Lowest level of a quantum-well structure with 350 meV barriers

In this cross-section the outer rectangles reach to infinity. The inner columns are 8, 3 and 8 nm wide, and the inner rows, from the top, 6 and 3 nm high.

  1    2    3    4    5
  6    7   [8]  [9]  10
 11  [12] [13] [14] [15]
 16   17  [18]  19   20

Brackets mark the well material, with V = 0 and effective mass m = 0.067. Elsewhere V = 350 meV and m = 0.1. Bound the lowest level E of −∇·c∇ + V in the plane, where c = (38.1/m) meV·nm², and its binding energy below the continuum of the quantum wells. Where is the coarse lower bound's slack?

Bounds, including those on the binding energy, are rounded outwards (lower ones down, upper ones up). Gaps and binding energies come from the printed bounds.

In meV and nm, c = 568.7 in the well and 381.0 outside. Motion along any one column or row costs at least that line's one-dimensional lowest level ε.

line | well widths | ε ≥
column 1, 6, 11, 16 | no well | 350
column 2, 7, 12, 17 | 3 nm | 147.6
column 3, 8, 13, 18 | unbounded | 0
column 4, 9, 14, 19 | 9 nm | 38.2
column 5, 10, 15, 20 | 3 nm | 147.6
row 1, 2, 3, 4, 5 | no well | 350
row 6, 7, 8, 9, 10 | 11 nm | 28.1
row 11, 12, 13, 14, 15 | unbounded | 0
row 16, 17, 18, 19, 20 | 3 nm | 147.6

The outermost lines put the continuum's edge between 147.602 and 147.603. With ε as the potential along the other axis, and the smaller c throughout, the adiabatic bound is E ≥ 46.0 by columns and 45.0 by rows. Hard walls around an 11×9 nm rectangle give E ≤ 568.7×202π²/9801 ≤ 115.7, already a bound state.

Hersch's method gives each shared border its own number p, and adds p∫ψ² over that border to the energy on one side and −p∫ψ² on the other, which changes nothing in total. Each rectangle then separates into intervals with these Robin coefficients at their ends (c∂ψ/∂n + pψ = 0), and E is at least the lowest rectangle's level. The table gives each interval's two coefficients and its ground state, with rounded constants and coordinates measured within the rectangle, and adds up the exact levels, each rounded down.

rectangle | x ends: ground state | y ends: ground state | level ≥
1 | (open, −308): exp(0.808x) | (−124, open): exp(−0.325y) | 350 − 249.0 − 40.4 = 60.6
2 | (308, −298): sinh(0.782x + 2.1) | (−146, open): exp(−0.383y) | 350 − 233.1 − 56.0 = 60.9
3 | (298, −52): sin(0.255x + 0.31) | (−346, open): exp(−0.908y) | 350 + 24.7 − 314.3 = 60.4
4 | (52, 288): sin(0.227(8−x) + 0.29) | (−342, open): exp(−0.898y) | 350 + 19.7 − 307.0 = 62.7
5 | (−288, open): exp(−0.756x) | (−166, open): exp(−0.436y) | 350 − 217.8 − 72.4 = 59.8
6 | (open, −16): exp(0.0420x) | (−332, 124): cosh(0.871(6−y) + 0.39) | 350 − 0.7 − 289.4 = 59.9
7 | (16, −300): cosh(0.787x + 0.053) | (−140, 146): sinh(0.367(6−y) + 1.9) | 350 − 236.3 − 51.4 = 62.3
8 | (300, −64): sin(0.235x + 0.42) | (16, 346): sin(0.224(6−y) + 0.35) | 31.4 + 28.5 = 59.9
9 | (64, 312): sin(0.211(8−x) + 0.37) | (44, 342): sin(0.247(6−y) + 0.39) | 25.4 + 34.7 = 60.1
10 | (−312, open): exp(−0.819x) | (−114, 166): sinh(0.296(6−y) + 0.83) | 350 − 255.5 − 33.4 = 61.1
11 | (open, −408): exp(1.07x) | (328, 332): cos(0.629y − 0.94) | 350 − 437.0 + 150.5 = 63.5
12 | (408, −158): sinh(0.275x + 0.40) | (226, 140): cos(0.425y − 0.75) | −43.0 + 102.8 = 59.8
13 | (158, −28): cos(0.225x − 0.89) | (146, −16): cos(0.236y − 0.83) | 28.7 + 31.7 = 60.4
14 | (28, 174): sin(0.169(8−x) + 0.50) | (312, −44): sin(0.277y + 0.47) | 16.2 + 43.6 = 59.8
15 | (−174, open): exp(−0.306x) | (330, 114): cos(0.446y − 0.92) | −53.3 + 113.1 = 59.8
16 | (open, −46): exp(0.121x) | (open, −328): exp(0.861y) | 350 − 5.6 − 282.4 = 62.0
17 | (46, −242): cosh(0.635x + 0.19) | (open, −226): exp(0.593y) | 350 − 153.8 − 134.1 = 62.1
18 | (242, 112): cos(0.414x − 0.80) | (open, −146): exp(0.257y) | 97.5 − 37.5 = 60.0
19 | (−112, 30): cosh(0.297(8−x) + 0.27) | (open, −312): exp(0.819y) | 350 − 33.6 − 255.5 = 60.9
20 | (−30, open): exp(−0.0787x) | (open, −330): exp(0.866y) | 350 − 2.4 − 285.9 = 61.7

Hence E ≥ 59.8, set by rectangles 5, 12, 14 and 15. Subdividing tightens this. Each row below uses the optimal p on its grid for the lower bound, and Rayleigh–Ritz with piecewise biquadratic functions for the upper one. Those end in exponential tails.

parts per inner side | per open side | numbers p | lower | upper | gap/binding | time
1 | 1 | 31 | 60.17 | 65.70 | 6.4% | 8 ms
2 | 2 | 142 | 60.94 | 61.94 | 1.2% | 30 ms
4 | 4 | 604 | 61.30 | 61.55 | 0.29% | 70 ms
8 | 8 | 2488 | 61.434 | 61.493 | 0.069% | 0.4 s
16 | 17 | 10676 | 61.473 | 61.488 | 0.017% | 1.9 s

It binds by 86.114 to 86.130 meV (the table divides by the first), where the adiabatic bound allows 101.7 and the certificate 87.9.

With undivided rectangles, the best p makes all 20 levels equal, and their Lagrange multipliers act as probabilities. On the best trial state the 20 inequalities have a total slack of 61.488 − 60.17 ≈ 1.3. The shares, uncertified, are:

rectangle | multiplier | trial probability | slack
9 | 50.0% | 51.7% | 2.4%
14 | 20.3% | 20.7% | 6.4%
8 | 12.1% | 12.3% | 3.5%
13 | 6.9% | 6.5% | 8.1%
18 | 2.6% | 1.6% | 10.6%
12 | 2.2% | 1.5% | 7.2%
19 | 1.4% | 1.5% | 23.0%
4 | 0.9% | 1.0% | 0.1%
7 | 0.9% | 0.9% | 16.6%
15 | 1.3% | 0.9% | 4.4%
10 | 0.7% | 0.8% | 11.1%
17 | 0.4% | 0.3% | 4.1%
20 | 0.1% | 0.1% | 1.3%
2 | <0.1% | <0.1% | 0.6%
the other six together | 0.2% | 0.2% | 0.6%